(s + p)⊗t₁ᵤ pseudo-Jahn–Teller model: lowest level of a sector

A level |s⟩ (σz = −1) and three degenerate levels |i⟩ (σz = +1) are mixed by three degenerate vibrations aᵢ. Their number of quanta, N = Σaᵢ†aᵢ, has no cut-off, and in units of one quantum
H = N + 1.5σz + 1.5Σᵢ(|s⟩⟨i| + |i⟩⟨s|)(aᵢ + aᵢ†).
Enclose the lowest energy E among the states that H connects to |s⟩ with no quanta.

Bounds are rounded outwards (lower ones down, upper ones up). Gaps, misses and percentage errors come from the printed numbers.

Rotations and reflections leave one state for each N: (Σaᵢ†²)ʲ on the starting state for N = 2j, and Σaᵢ†|i⟩⟨s| on that for N = 2j+1. Raising an |s⟩ state gives Σaᵢaᵢ† = N + 3 as the squared norm, and lowering it gives N. In this chain d(n) = ⟨n|H|n⟩ and β(n) = ⟨n−1|H|n⟩², counting sites from 0.
d(2j) = 2j − 1.5, β(2j) = 2.25(2j).
d(2j+1) = (2j+1) + 1.5 = 2j + 2.5, β(2j+1) = 2.25(2j+3).
Thus d = −1.5, 2.5, 0.5, 4.5, 2.5, 6.5, 4.5, 8.5, … and β = 0, 6.75, 4.5, 11.25, 9, 15.75, 13.5, 20.25, ….

For any weight q > 0, a link can lower the energy by at most qψ(n)² + (β/q)ψ(n−1)², by a completed square. So H ≥ diag R, with R(n) = d(n) − q(n) − β(n+1)/q(n+1) and q(0) = 0. The weights q(2j) = 2j and q(2j+1) = 2j+3 give
R(2j) = 2j − 1.5 − 2j − 2.25 = −3.75,
R(2j+1) = 2j + 2.5 − (2j+3) − 2.25 = −2.75.
So R = −3.75, −2.75, −3.75, −2.75, −3.75, … and E ≥ R(0) = −3.75.

Now keep sites 0 to 9 exact. For the tail, q(2j) = 0.9(2j) and q(2j+1) = 0.9(2j+3) give
R(2j) = 2j − 1.5 − 0.9(2j) − 2.5 = 0.2j − 4,
R(2j+1) = 2j + 2.5 − 0.9(2j+3) − 2.5 = 0.2j − 2.7.
Beyond site 9, R(n) ≥ R(10) = −3 ≥ x = −3.413, so there the pivots of H − x, eliminated inwards by p(n) = d(n) − x − β(n+1)/p(n+1), are at least q(n). From q(10) = 9, rounding down:
p(9): 13.913 − 22.5/9 → 11.413
p(8): 9.913 − 24.75/11.413 → 7.744
p(7): 11.913 − 18/7.744 → 9.588
p(6): 7.913 − 20.25/9.588 → 5.8
p(5): 9.913 − 13.5/5.8 → 7.585
p(4): 5.913 − 15.75/7.585 → 3.836
p(3): 7.913 − 9/3.836 → 5.566
p(2): 3.913 − 11.25/5.566 → 1.891
p(1): 5.913 − 4.5/1.891 → 3.533
p(0): 1.913 − 6.75/3.533 → 0.002
All are positive, so E ≥ −3.413. The state ψ = (50, −37, 41, −25, 19, −10, 6, −3, 2, −1) has Σψ² = 6686 and Σdψ² = −3750 + 3422.5 + 840.5 + 2812.5 + 902.5 + 650 + 162 + 76.5 + 26 + 10.5 = 5153, and the links subtract 2(1850√6.75 + 1517√4.5 + 1025√11.25 + 475√9 + 190√15.75 + 60√13.5 + 18√20.25 + 6√18 + 2√24.75) ≥ 27956.6, so ⟨H⟩ ≤ (5153 − 27956.6)/6686 ≤ −3.41.

The coupling lowers the level by S = d(0) − E ≈ 1.91. Each row is a separate certificate, whose pivots keep more digits than the worked ones.
last site kept | lower (pivots) | upper (chain cut there) | gap/S | time
1 | −3.80 (tail) | −2.77 | 0.54 | 4 ms
3 | −3.60 (tail) | −3.26 | 0.18 | 4 ms
5 | −3.415 | −3.387 | 0.015 | 3 ms
8 | −3.41186 | −3.41106 | 4.2e-4 | 3 ms
11 | −3.4116931 | −3.4116872 | 3.1e-6 | 4 ms
14 | −3.411692487 | −3.411692459 | 1.5e-8 | 4 ms
(tail): set by the least R further out.

The bound −3.75 misses by 18% of S, of which 91.8% is ⟨R⟩ − R(0) and 8.2% the dropped squares. Uncertified, ⟨N⟩ ≈ 1.34 and ⟨σz⟩ ≈ −0.379.

Second-order perturbation theory about site 0 gives −1.5 − 6.75/4 ≈ −3.1875, which is too high by 12% of S. Fourth order adds (6.75/4²)(6.75/4 − 4.5/2) ≈ −0.2373, and the sum, −3.4248, is too low by 0.69% of S.

With the couplings scaled by λ, new round weights, and the miss and S taken from each row's upper bound:
λ | bound from the least R | E | its miss/S
0.25 | −1.6875 | [−1.6065, −1.6064] | 76%
0.5 | −2.063 | [−1.937, −1.936] | 29%
1.5 | −7.125 | [−6.131, −6.130] | 21%
2 | −10.500 | [−10.037, −10.036] | 5.4%
3 | −21.750 | [−21.266, −21.265] | 2.5%